A strict-correlation bound on the ground state of three electrons hopping on 8 sites of a square lattice

A finite lattice model has three spin-polarized electrons, at most one per site. The sites are A (1,0), B (2,0), C (0,1), D (1,1), E (2,1), F (3,1), G (0,2), H (2,2):

    A B
  C D E F
  G   H

The Coulomb pair energy 60/r is rounded to w = 60, 42, 30, 27, 21, 20, 19 at squared distances r² = 1, 2, 4, 5, 8, 9, 10. A neutralizing background, −(3/8)Σ_j w_ij, gives the rounded site energies v = A −107, B −106, C −100, D −126, E −127, F −90, G −85, H −97. With n_i counting the particles on site i, the Hamiltonian is Ĥ = T + Σ v_i n_i + W, where W is the total repulsion and T hops with amplitude −t = −20 along the bonds AB, AD, BE, CD, CG, DE, EF, EH. E₀ is its lowest eigenvalue.

Bounds are rounded outwards (lower ones down, upper ones up). Gaps come from the printed numbers.

The pair energies are
   B  C  D  E  F  G  H
A 60 42 60 42 27 27 27
B    27 42 60 42 21 30
C       60 30 20 60 27
D          60 30 42 42
E             60 27 60
F                19 42
G                   30

Upper bounds. Without hopping, the best configuration (list of occupied sites) is AEG, with repulsion 42 + 27 + 27 = 96 and site energy −319, so E₀ ≤ −223. A trial vector from diagonalizing 56 states gives E₀ ≤ −298.70, with ⟨n⟩ = A 0.54, B 0.33, C 0.53, D 0.24, E 0.55, F 0.22, G 0.35, H 0.23 (rounding makes them total 2.99). Gaps are relative to the 75.70 that hopping gains.

Lower bounds. For any potential u, Ĥ = (T + Σ (v_i + u_i) n_i) + (W − Σ u_i n_i). The first part describes free fermions, and is at least the sum of its lowest filled levels, which are rounded down here. The second is classical, and is at least its minimum over the 56 configurations.
1. Take u = 0. The filled levels sum to −165.71 − 133.21 − 120.19 = −419.11. The classical minimum is 73, at AFG. So E₀ ≥ −346.11 (gap 63%).
2. Take u = −v, which leaves bare hopping. The filled levels sum to −47.94 − 25.34 − 16.14 = −89.42. The classical minimum is 96 − 319 = −223, at AEG. So E₀ ≥ −312.42 (gap 18%).
3. Take the mean field of the trial occupations, Σ_{j≠i} w_ij ⟨n_j⟩, rounded and shifted: u = (12, 24, 5, 53, 20, 7, 0, 13). The filled levels sum to −140.73 − 116.08 − 107.33 = −364.14. The classical minimum is 114 − 90 = 24, at BDH. So E₀ ≥ −340.14 (gap 55%).
4. Maximize over u, which is Kohn–Sham theory with the strictly correlated functional, and round: u = (23, 23, 18, 48, 41, 11, 0, 11). The filled levels sum to −130.92 − 108.35 − 99.89 = −339.16. The classical minimum is 114 − 82 = 32, at ACE (tied with AEG, BCH, BDF, BDH and DFG). So E₀ ≥ −307.16 (gap 11%).

Before u is rounded, mixtures of the free ground states and of the classical minima share one density, A 0.52, B 0.33, C 0.49, D 0.29, E 0.52, F 0.17, G 0.38, H 0.31 (uncertified; rounding makes them total 3.01). The determinant of the filled levels is itself a trial state, with energy at most −297.1. The gap of 8.46 has two sources: the trial vector lies 1.22 above step 4's sum of levels and 7.24 above its classical minimum. Eight of the vector's likeliest configurations are
configuration | repulsion W | Σu | W − Σu above its minimum | probability
ACE | 42 + 42 + 30 = 114 | 82 | 0 | 0.163
AEG | 42 + 27 + 27 = 96 | 64 | 0 | 0.120
BCE | 27 + 60 + 30 = 117 | 82 | 3 | 0.085
ACH | 42 + 27 + 27 = 96 | 52 | 12 | 0.052
BCH | 27 + 30 + 27 = 84 | 52 | 0 | 0.052
ACF | 42 + 27 + 20 = 89 | 52 | 5 | 0.051
BEG | 60 + 21 + 27 = 108 | 64 | 12 | 0.044
BCF | 27 + 42 + 20 = 89 | 52 | 5 | 0.035

Changing the hopping, with u optimized anew and each gap relative to that hopping's gain:
t | E₀ ≥, with u = 0 | E₀ ≥, best u | E₀ ≤ | gap
1 | −287.8 | −225.14 | −223.65 | 229%
3 | −290.9 | −232.75 | −228.14 | 90%
10 | −309.3 | −262.84 | −255.31 | 23%
20 | −346.2 | −307.16 | −298.70 | 11%
30 | −387.5 | −351.70 | −342.89 | 7.3%
100 | −695.6 | −664.38 | −655.02 | 2.2%